A particle in a polyiamond of 30 triangles

·· ▲A ▼B ▲C ▼D ▲E ·· ·· ··
▲F ▼G ▲H ▼I ▲J ▼K ▲L ▼M ▲N
▼O ▲P ▼Q ▲R ▼S ▲T ▼U ▲V ▼W
▲X ▼Y ▲Z ▼a ▲b ▼c ▲d ·· ··

These equilateral triangles of side 1 are joined along their common edges. Bound the lowest eigenvalue λ₁ of the continuum −∇² with hard walls. How much must be known about the higher levels?

Bounds are rounded outwards (lower ones down, upper ones up), and the tabulated levels μ are rounded down and Ritz values up. Gaps come from the printed bounds.

The area is 15√3/2, so Faber–Krahn gives λ₁ ≥ 1.398. Along the three lattice directions, chord lengths ℓ are at most (5, 4, 4) in H, I, J, Q, R and S; (4, 4, 4) in a; (5, 4, 3) in G, K, P and T. Each chord costs at least π²/ℓ², |∇ψ|² is 2/3 of the three squared derivatives' sum, and no triangle, listed or not, has a smaller Σ1/ℓ² than the first, so λ₁ ≥ (2π²/3)(1/25 + 1/16 + 1/16) ≥ 1.085.

Crouzeix–Raviart functions are linear on each triangle and match only at edge midpoints. Their lowest level μ obeys μu = 16u − 4s, where s sums u over the other edges of an edge's two triangles. By Collatz–Wielandt, the largest s/u for any positive u on the 37 inner edges bounds μ from below:

edge | u | s | s/u ≤
AB | 17 | 30 + 31 = 61 | 3.589
AG | 30 | 17 + 30 + 60 = 107 | 3.567
BC | 31 | 17 + 32 + 63 = 112 | 3.613
CD | 32 | 31 + 63 + 21 = 115 | 3.594
CI | 63 | 31 + 32 + 79 + 85 = 227 | 3.604
DE | 21 | 32 + 42 = 74 | 3.524
EK | 42 | 21 + 75 + 55 = 151 | 3.596
FG | 30 | 30 + 18 + 60 = 108 | 3.600
FO | 18 | 30 + 34 = 64 | 3.556
GH | 60 | 30 + 30 + 79 + 79 = 218 | 3.634
HI | 79 | 63 + 60 + 79 + 85 = 287 | 3.633
HQ | 79 | 60 + 79 + 65 + 83 = 287 | 3.633
IJ | 85 | 63 + 79 + 75 + 91 = 308 | 3.624
JK | 75 | 42 + 85 + 91 + 55 = 273 | 3.640
JS | 91 | 85 + 75 + 89 + 82 = 331 | 3.638
KL | 55 | 42 + 75 + 32 + 50 = 199 | 3.619
LM | 32 | 55 + 50 + 11 = 116 | 3.625
LU | 50 | 55 + 32 + 61 + 34 = 182 | 3.640
MN | 11 | 32 + 7 = 39 | 3.546
NW | 7 | 11 + 12 = 23 | 3.286
OP | 34 | 18 + 65 + 40 = 123 | 3.618
PQ | 65 | 79 + 34 + 40 + 83 = 236 | 3.631
PY | 40 | 34 + 65 + 19 + 27 = 145 | 3.625
QR | 83 | 79 + 65 + 89 + 68 = 301 | 3.627
RS | 89 | 91 + 83 + 68 + 82 = 324 | 3.641
Ra | 68 | 83 + 89 + 37 + 38 = 247 | 3.633
ST | 82 | 91 + 89 + 61 + 56 = 297 | 3.622
TU | 61 | 50 + 82 + 56 + 34 = 222 | 3.640
Tc | 56 | 82 + 61 + 33 + 25 = 201 | 3.590
UV | 34 | 50 + 61 + 12 = 123 | 3.618
VW | 12 | 7 + 34 = 41 | 3.417
XY | 19 | 40 + 27 = 67 | 3.527
YZ | 27 | 40 + 19 + 37 = 96 | 3.556
Za | 37 | 68 + 27 + 38 = 133 | 3.595
ab | 38 | 68 + 37 + 33 = 138 | 3.632
bc | 33 | 56 + 38 + 25 = 119 | 3.607
cd | 25 | 56 + 33 = 89 | 3.560

So μ ≥ 16 − 4×324/89 = 128/89, from RS. Liu's bound 1/λ₁ ≤ 1/μ + (0.1893h)² allows for what such functions miss on triangles of side h. With h = 1 it gives λ₁ ≥ 1.367. From above, take a continuous piecewise linear ψ with these values on the lattice with h = 1/2, where dots lie on the wall:

         ·   ·   ·   ·   ·
       ·   4   6   6   5   ·
     ·   6  10  12  11   7   ·   ·   ·
   ·   6  12  16  16  13   8   4   2   ·
 ·   4  11  16  18  17  13   8   4   1   ·
   ·   6  12  16  17  14   8   4   2   ·
     ·   7  11  13  12   8   ·   ·   ·
   ·   2   5   7   7   5   2   ·
 ·   ·   ·   ·   ·   ·   ·   ·   ·

With Σψ² = 4472 and Σψψ′ = 12032 over neighbouring pairs, λ₁ ≤ 32(13416 − 12032)/(13416 + 12032) ≤ 1.741. On finer meshes, the same two methods give:

h | edges | μ | lower | upper | gap/upper | time
1/2 | 164 | 1.5926 | 1.570 | 1.728 | 9.1% | 10 ms
1/4 | 688 | 1.625 | 1.619 | 1.672 | 3.2% | 30 ms
1/8 | 2816 | 1.6376 | 1.636 | 1.655 | 1.1% | 70 ms
1/16 | 11392 | 1.6421 | 1.6417 | 1.6485 | 0.41% | 0.5 s (also bounding λ₂ to λ₅)

The finest mesh also proves λ₂ ≥ ρ = 3.78. For a normalized trial state u of energy Λ < ρ and a field σ with div σ = −Λu, let η² = ∫|σ − ∇u|². Lehmann–Goerisch gives 1/λ₁ ≤ 1/Λ + ρη²/(Λ²(ρ − Λ)).

degree | triangles | η² | lower | upper Λ | gap/upper | time
2 | 120 | 0.011 | 1.633 | 1.6533 | 1.2% | 20 ms
4 | 120 | 0.0027 | 1.6420 | 1.6468 | 0.29% | 20 ms
2 | 196, graded | 0.00173 | 1.6435 | 1.64665 | 0.19% | 10 ms
4 | 272, graded | 1.3×10⁻⁵ | 1.645079 | 1.645103 | 0.0015% | 40 ms

Keep degree 4 without grading, whose lowest Ritz values are 1.6468, 3.801, 4.370 and 6.184. With n states, ρ must bound level n + 1 and exceed the n-th of these.

n | source of ρ | ρ | λ₁ ≥ | gap/1.6468
1 | two equal discs (Krahn–Szegő) | 2.79 | 1.6402 | 0.40%
1 | h = 1/2 | 3.48 | 1.6416 | 0.32%
1 | h = 1/4 | 3.69 | 1.6419 | 0.30%
1 | h = 1/16 | 3.78 | 1.6420 | 0.29%
2 | h = 1/16 | 4.36 | 1.6424 | 0.27%
4 | h = 1/16 | 7.43 | 1.6433 | 0.21%